Spectral gap of a quantum graph with eleven vertices and 14 wires

The wires are AD, AH, CD, CE, DG, FH, FI, GJ, HK of length 1; AB, BC, BE, CF, EG of length 3. The Hamiltonian is −d²/dx², with ψ continuous and outgoing slopes that add up to zero at each vertex, so λ₁ = 0. Bound the gap λ₂. Which wire's length matters most?

Bounds are rounded outwards (lower ones down, upper ones up). Percentages and ratios come from the printed bounds.

Cutting FI, GJ or HK disconnects the graph, so rearrangement compares it only with an interval of the same length 24 (Nicaise): λ₂ ≥ π²/576 ≥ 0.0171.

From above, take ψ linear on each wire, with A = 3, B = −5, C = −2, D = −1, E = −5, F = 11, G = −4, H = 9, I = 12, J = −4, K = 10.

wire | ℓ | ∫ψ′² | ∫ψ | ∫ψ²
AB | 3 | 64/3 | −3 | 19
AD | 1 | 16 | 1 | 7/3
AH | 1 | 36 | 6 | 39
BC | 3 | 3 | −21/2 | 39
BE | 3 | 0 | −15 | 75
CD | 1 | 1 | −3/2 | 7/3
CE | 1 | 9 | −7/2 | 13
CF | 3 | 169/3 | 27/2 | 103
DG | 1 | 9 | −5/2 | 7
EG | 3 | 1/3 | −27/2 | 61
FH | 1 | 4 | 10 | 301/3
FI | 1 | 1 | 23/2 | 397/3
GJ | 1 | 0 | −4 | 16
HK | 1 | 1 | 19/2 | 271/3
all | 24 | 158 | −2 | 2099/3

With its mean removed, λ₂ ≤ 158/(2099/3 − (−2)²/24) = 316/1399 ≤ 0.2259.

On all such functions, ∫ψ′² − 0.21∫ψ² has the diagonal (1.983, 0.37, 2.107, 2.79, 1.177, 1.983, 1.983, 2.79, 0.93, 0.93, 0.93) and the off-diagonals −1.035 for ℓ = 1 and −0.4383 for ℓ = 3. Of its pivots 1.98, 0.273, 1.40, 0.657, −8.42, 2.00, 2.01, 1.94, 0.279, 0.362, 0.091, one is negative, so these functions' gap exceeds 0.21. The rest of a general ψ vanishes at the vertices, adds its energy without a cross term, and costs at least π²/9. By Cauchy–Schwarz, 1/λ₂ ≤ 1/0.21 + 9/π², so λ₂ ≥ 0.1762. Dividing the wires into equal elements, the same two arguments give:

length | nodes | lower | upper | width/upper | time
1 | 21 | 0.2081 | 0.2127 | 2.2% | 2 ms
1/2 | 45 | 0.2088 | 0.2100 | 0.57% | 4 ms
1/4 | 93 | 0.20895 | 0.20924 | 0.14% | 9 ms
1/8 | 189 | 0.208990 | 0.209060 | 0.033% | 30 ms

On a wire of length ℓ, a solution of energy k² is fixed by its end values, which allows an exact count. The number of levels below k² is Σ⌊kℓ/π⌋ plus the number of negative Gaussian pivots of the vertex matrix with diagonal Σ cot kℓ and off-diagonals −1/sin kℓ.

Here every kℓ is below π, so only the pivots count.

k | pivots, A to K | count
0.45716 | 4.27, 0.362, 1.60, −4.92, 21.3, 4.24, 3.98, 4.07, 0.537, 0.695, 0.00012 | 1
0.45717 | 4.27, 0.362, 1.59, −4.93, 21.3, 4.24, 3.98, 4.07, 0.537, 0.695, −3.3×10⁻⁵ | 2

The count alone gives 0.2089952 ≤ λ₂ ≤ 0.2090045, and its lower bound is 12 times the first one.

Shortening a wire cannot lower λ₂. Here each in turn loses a length of 1/2.

wire | trial ψ at its vertices | new λ₂ ≥ | new λ₂ ≤ | change of midpoint
CF | −2, 11 | 0.22814 | 0.22815 | +9.2%
AB | 3, −5 | 0.21456 | 0.21457 | +2.7%
AH | 3, 9 | 0.23882 | 0.23883 | +14%
AD | 3, −1 | 0.21900 | 0.21901 | +4.8%
BC | −5, −2 | 0.21176 | 0.21177 | +1.3%
CE | −2, −5 | 0.21855 | 0.21856 | +4.6%
DG | −1, −4 | 0.21428 | 0.21429 | +2.5%
FH | 11, 9 | 0.22610 | 0.22611 | +8.2%
CD | −2, −1 | 0.20949 | 0.20950 | +0.24%
EG | −5, −4 | 0.21264 | 0.21265 | +1.7%
FI | 11, 12 | 0.22831 | 0.22832 | +9.2%
HK | 9, 10 | 0.22158 | 0.22160 | +6.0%
BE | −5, −5 | 0.21374 | 0.21375 | +2.3%
GJ | −4, −4 | 0.21065 | 0.21066 | +0.79%

Among these, the largest rise is 14%, for AH.